Order of two Bloch levels at Γ in a tetragonal lattice with space group P4₂/mnm

A particle in the infinite continuum has H = −∇² + V, with

V = 1.5 C₁ − 0.6 C₂
C₁ = sin x sin y cos z
C₂ = sin 2x sin y + sin x sin 2y

The coordinates are the phases bᵢ·r of the cell's reciprocal basis, so ∇² = ∂x² + ∂y² + 1.5∂z², with energies in units of ħ²b₁²/2m. Reciprocal vectors G = (h, j, l) have integer entries, and |G|² = h² + j² + 1.5l².

At Bloch vector k = (0, 0, 0), sector A is even under (x, y, z) → (x, y, −z), and odd under (−x + π, y + π, z + π) and (y, x, z). Sector B is even under (−x + π, y + π, z + π) and (x, y, −z), and odd under (x + π, −y + π, z + π). Bound their lowest levels, E_A and E_B, and Δ = E_B − E_A.

Bounds are rounded outwards (lower ones down, upper ones up), and each term in a sum's upper bound is rounded up. Percentages and bounds on Δ come from the printed numbers.

Term by term V ≥ −(1.5×1 + 0.6×2) = −2.7, and subdividing the cell proves V ≥ v = −2.07.

Sector A has symmetrized waves of kinetic energy 1, 5, 5.5, …, of which three are needed.

function | kinetic energy t | mean square
f₁ = cos x − cos y | 1 | 1
f₂ = sin 2x sin y cos z − sin x sin 2y cos z | 6.5 | 1/4
f₃ = sin 3x sin y − sin x sin 3y | 10 | 1/2

C₁f₁ = (1/2) f₂
C₂f₁ = (1/2) f₃
Vf₁ = 0.75 f₂ − 0.3 f₃

So f₁ has energy θ = 1, and squared couplings (after normalization) w₂ = 0.75²/4 = 0.140625 and w₃ = 0.3²/2 = 0.045. W = V − v is nonnegative with mean 2.07 in f₁, so Cauchy–Schwarz gives W ≥ |Wf₁⟩⟨Wf₁|/⟨f₁, Wf₁⟩ (Aronszajn). This rank-one term lifts the lowest level of −∇² + v from −1.07 to at least E, for any E between that and the next level, 2.93, at which Σ w/(t + v − E) ≤ 2.07²/(E + 1.07) − 2.07. At E = 0.954 the left side is 0.140625/3.476 + 0.045/6.976 ≤ 0.0405 + 0.0065 = 0.0470 and the right is at least 0.047, so E_A ≥ 0.954. V averages 0 in f₂, so f₁ + u f₂ has energy (1 + 0.375 u + 1.625 u²)/(1 + 0.25 u²), and u = −0.14 gives E_A ≤ 0.975.

Sector B starts at t = 1, 2, 2.5, …, of which seven are needed.

function | t | mean square
g₁ = sin x | 1 | 1/2
g₂ = cos x sin y | 2 | 1/4
g₃ = sin y cos z | 2.5 | 1/4
g₄ = sin 2y | 4 | 1/2
g₅ = cos 2x sin y cos z | 6.5 | 1/8
g₆ = cos 2x sin 2y | 8 | 1/4
g₇ = cos 3x sin y | 10 | 1/4

C₁g₁ = (1/2) g₃ − (1/2) g₅
C₂g₁ = (1/2) g₂ + (1/2) g₄ − (1/2) g₆ − (1/2) g₇
Vg₁ = −0.3 g₂ + 0.75 g₃ − 0.3 g₄ − 0.75 g₅ + 0.3 g₆ + 0.3 g₇

Here θ = 1, and w₂ = 0.3²/2 = 0.045, w₃ = 0.75²/2 = 0.28125, w₄ = 0.3² = 0.09, w₅ = 0.75²/4 = 0.140625, w₆ = 0.3²/2 = 0.045 and w₇ = 0.3²/2 = 0.045. Now W has mean 2.07, and E = −0.1 lies between −1.07 and −0.07. The sum is 0.045/0.03 + 0.28125/0.53 + 0.09/2.03 + 0.140625/4.53 + 0.045/6.03 + 0.045/8.03 ≤ 1.500 + 0.531 + 0.045 + 0.032 + 0.008 + 0.006 = 2.122, against 2.07²/0.97 − 2.07 ≥ 2.347, so E_B ≥ −0.1. V averages 0 in g₃, so g₁ + u g₃ has energy (1 + 0.75 u + 1.25 u²)/(1 + 0.5 u²), and u = −0.45 gives E_B ≤ 0.84.

So far −1.075 ≤ Δ ≤ −0.114, which already puts B lower. Now let P project on a sector's n functions of least kinetic energy, listed above or not. Ritz's upper bound ignores the rest. Schur's lower bound keeps the couplings to them, but lowers V to −2.07 among them. Aronszajn's lowers W = V + 2.07 ≥ 0 to WP(PWP)⁻¹PW, and also bounds the second level, which Temple's inequality needs.

sector | n | Ritz (upper) | Schur | Aronszajn | Temple | (upper − best lower)/splitting | time
A | 1 | 1.000 | 0.953 | 0.954 | 0.903 | 18% | 4 ms
A | 3 | 1.000 | 0.952 | 0.954 | 0.945 | 18% | 4 ms
A | 7 | 0.96918 | 0.96901 | 0.96901 | 0.96866 | 0.068% | 4 ms
A | 16 | 0.969063 | 0.969033 | 0.969034 | 0.968933 | 0.012% | 4 ms
A | 36 | 0.96903668 | 0.96903662 | 0.96903662 | 0.96903628 | 2.4×10⁻⁵% | 6 ms
B | 1 | 1.00 | −0.15 | −0.10 | no bound | 439% | 4 ms
B | 3 | 0.80 | 0.66 | 0.67 | 0.21 | 52% | 4 ms
B | 7 | 0.765 | 0.698 | 0.703 | 0.518 | 25% | 4 ms
B | 18 | 0.7213 | 0.7181 | 0.7182 | 0.6987 | 1.2% | 5 ms
B | 43 | 0.718763 | 0.718707 | 0.718708 | 0.717949 | 0.022% | 8 ms
B | 96 | 0.71871256 | 0.71871249 | 0.71871249 | 0.71871087 | 2.8×10⁻⁵% | 20 ms

Hence −0.25032419 ≤ Δ ≤ −0.25032406, and B is lower. Among all the levels at this k (uncertified), E_A is band 5 and E_B is shared by bands 2 and 3.

First-order perturbation theory gives Δ = 0, missing the splitting. Second order gives 1 − 0.140625/5.5 − 0.045/9 ≈ 0.96943 for A, which is provably too high, by about 0.16% of |Δ|. For B it gives 1 − 0.045/1 − 0.28125/1.5 − 0.09/3 − 0.140625/5.5 − 0.045/7 − 0.045/9 ≈ 0.70050, which is provably too low, by about 7.3% of |Δ|.

Against E_B ≈ 0.7187, at n = 7 the Ritz value, 0.7646, is 0.0459 too high and the Schur bound, 0.6986, is 0.0201 too low. The omitted part of the state has mean kinetic energy 7.0 and mean potential −0.4 (uncertified), where the bound assumes −2.07. Giving every omitted function the least of their kinetic energies, 5.5, makes the Schur bound 0.6597, which multiplies its error by 2.9. Using the floor −2.7 instead makes the Schur bound 0.6862, which multiplies its error by 1.6.